Weighted clusters for a compass-type model on the Cairo pentagonal lattice, K = (−1, −1)

Spins 1/2 with Pauli matrices σ = (X, Y, Z) sit on the infinite Cairo pentagonal lattice (the dual of the tiling 3².4.3.4). Its 2D cell has six sites (A1, A2, B1 to B4), and B4(1,−1) is B4 shifted by (1,−1) cells. Each cell's ten bonds form two symmetry classes:
class 1, K₁ = −1: x-bonds A1–B3, A1–B4(1,−1), A2–B3, A2–B4; y-bonds A1–B1, A1–B2(1,0), A2–B1(0,1), A2–B2 (making a connected net)
class 2, K₂ = −1: x-bond B1–B2; y-bond B3–B4(1,0) (making dimers)
H = Σ K σᵞᵢσᵞⱼ counts each bond once. Here γ is the bond's own axis. Bound the ground-state energy per site, e.

Bounds are rounded outwards (lower ones down, upper ones up). Gaps and percentages come from the printed numbers.

Let k₁, k₂ be the means of ⟨σᵞσᵞ⟩ over each class. Then e = −(4/3)k₁ − (1/3)k₂. A symmetry that permutes the bonds' axes permutes X, Y and Z with them, by a rotation that includes time reversal if the permutation is odd. A site's half of its bonds splits by axis into anticommuting sums, with norms (1, 1) at A1 and (0.5, 1) at B1. Their squares add, so e ≥ −(1/3)√(1² + 1²) − (2/3)√(0.5² + 1²) ≥ −1.2168.

Any state bounds e from above. These repeat a unit along the given cell vectors, perhaps with commuting or disjoint gates on top, so that interval arithmetic can evaluate them on the infinite lattice.
optimized unit | repeated by | e ≤
six unentangled spins | (1,0) (0,1) | −0.9428
six spins with 10 commuting gates exp(−iθSᶻSᶻ), one a bond, in local axes | (1,0) (0,1) | −1 + 10⁻⁶
one 12-site cluster | (1,1) (1,−1) | −1.0064
one 12-site cluster joined by three 4-site gates | (1,1) (1,−1) | −1.0114

For Anderson's cluster bound, spread one cell's total couplings, −8 for k₁ and −2 for k₂, over the matching terms in a cluster, to make an operator W. Averaged over its symmetry copies, ⟨W⟩ = 6e in the ground state, so e ≥ λ/6 for its lowest eigenvalue λ. The weights can be tuned, and other terms added with weights that cancel over equivalent places, since neither changes that average. These are six of 50 clusters tried with tuned weights, each the best trade-off of bound and simplicity in its size range, except III, picked as a weaker contrast:
I, A1 with three of its four neighbours and one further site: A1, B4(1,−1), B1, B2(1,0), B1(1,0)
II, a class-1 bond with four of its five neighbours and one further site: A1, B3, B4(1,0), B1, B2(1,0), B4(1,−1), B2
III, a class-2 bond with its four neighbours and two further sites: B1, B2, A1, A2, A1(−1,0), A2(0,−1), B3, B4(0,−1)
IV, A1 with its four neighbours and four further sites: A1, B4(1,−1), B1, B2(1,0), B3, B1(1,0), A2(1,−1), B3(0,−1), A2(0,−1)
V, a class-1 bond with its five neighbours and four further sites: A1, B3, B4(1,0), B1, B2(1,0), A2, B4(1,−1), B2, A2(1,0), B1(1,0), B1(0,1)
VI, A1 with its four neighbours and eight further sites: A1, B1, B3, B2(1,0), B4(1,−1), B2, B1(1,0), B3(0,−1), B4(1,0), A2, A2(1,0), A2(0,−1), A2(1,−1)

The table has certified lower bounds on e, with the number of free weights in brackets. The gap is from a row's best bound to the best trial state's energy, relative to that energy's magnitude, 1.0114.
cluster | sites | bonds by class | equal weights | tuned weights | added pair terms | added four-site terms | gap | seconds
I | 5 | 3+1 | −1.1312 | −1.1123 (2) | −1.1123 (12) | none free | 10% | 0.1
II | 7 | 4+2 | −1.0779 | −1.0714 (4) | −1.0714 (42) | not run | 5.9% | 0.2
III | 8 | 8+1 | −1.1255 | −1.0783 (1) | −1.0766 (6) | none free | 6.4% | 0.8
IV | 9 | 8+2 | −1.0688 | −1.0532 (8) | −1.0465 (72) | not run | 3.5% | 4
V | 11 | 9+3 | −1.0671 | −1.0413 (10) | −1.0390 (114) | not run | 2.7% | 20
VI | 13 | 12+4 | −1.0443 | −1.0325 (2) | −1.0325 (18) | not run | 2.1% | 14
On VI, tuned weights close 36% of the gap from −1.0443 and added pair terms none. The 7 sites of II beat the 8 of III by 0.0052.

Number the sites of VI from 1 to 13. Each row's terms share its weight evenly.
for | terms | equal weight | mean in a ground state of that W | tuned weight
k₁ | 1–2, 1–3, 1–4, 1–5 | −8/3 | 0.631 | −5.6
k₁ | 2–12, 3–10, 4–11, 5–13 | −8/3 | 0.679 | −1.2
k₁ | 6–10, 7–13, 8–12, 9–11 | −8/3 | 0.679 | −1.2
k₂ | 2–6, 3–9, 4–7, 5–8 | −2 | 0.481 | −2
Equal weights let k₁ be 0.631 on 1–2 but 0.679 on the equivalent 6–10. Tuning gives these two terms the weights −1.4 and −0.30, and both means become 0.655 in a mixture of the tuned W's lowest states. With these rounded weights, interval Cholesky factorization proves W ≥ −6.1950, so e ≥ −1.0325.

So −1.0325 ≤ e ≤ −1.0114, which is 0.0686 to 0.0897 below the unentangled state's −0.9428. Diagonalizing 12 sites with periods (1,1) (1,−1) gives an uncertified −1.0356, which the lower bound rules out for the infinite lattice.
uncertified mean | optimum of cluster VI | best trial state | difference × coefficient in e
k₁ | 0.6549 | 0.6612 | −0.0084
k₂ | 0.4778 | 0.3896 | 0.0294
The last column adds up to 0.0210, which differs from cluster VI's gap of 0.0211 owing to rounding.

Retuning cluster V, without added terms, at other values of K₂ gives these bounds, beside its uncertified means:
K₂ | e ≥ | k₁ | k₂
−1.75 | −1.1896 | 0.61 | 0.65
−1.5 | −1.1367 | 0.62 | 0.62
−1.25 | −1.0870 | 0.64 | 0.57
−0.75 | −1.0014 | 0.67 | 0.44
−0.5 | −0.9697 | 0.69 | 0.32
0 | −0.9429 | 0.71 | 0.00
Used as a trial state at another K₂, the original ground state has energy e + ((1/3)k₂)(K₂ + 1), which can't be below that row's bound. Since e ≤ −1.0114, K₂ = −0.5 gives k₂ ≥ (−0.9697 + 1.0114)/(1/6) ≥ 0.250 and K₂ = −1.75 gives k₂ ≤ (−1.1896 + 1.0114)/(−0.25) ≤ 0.713.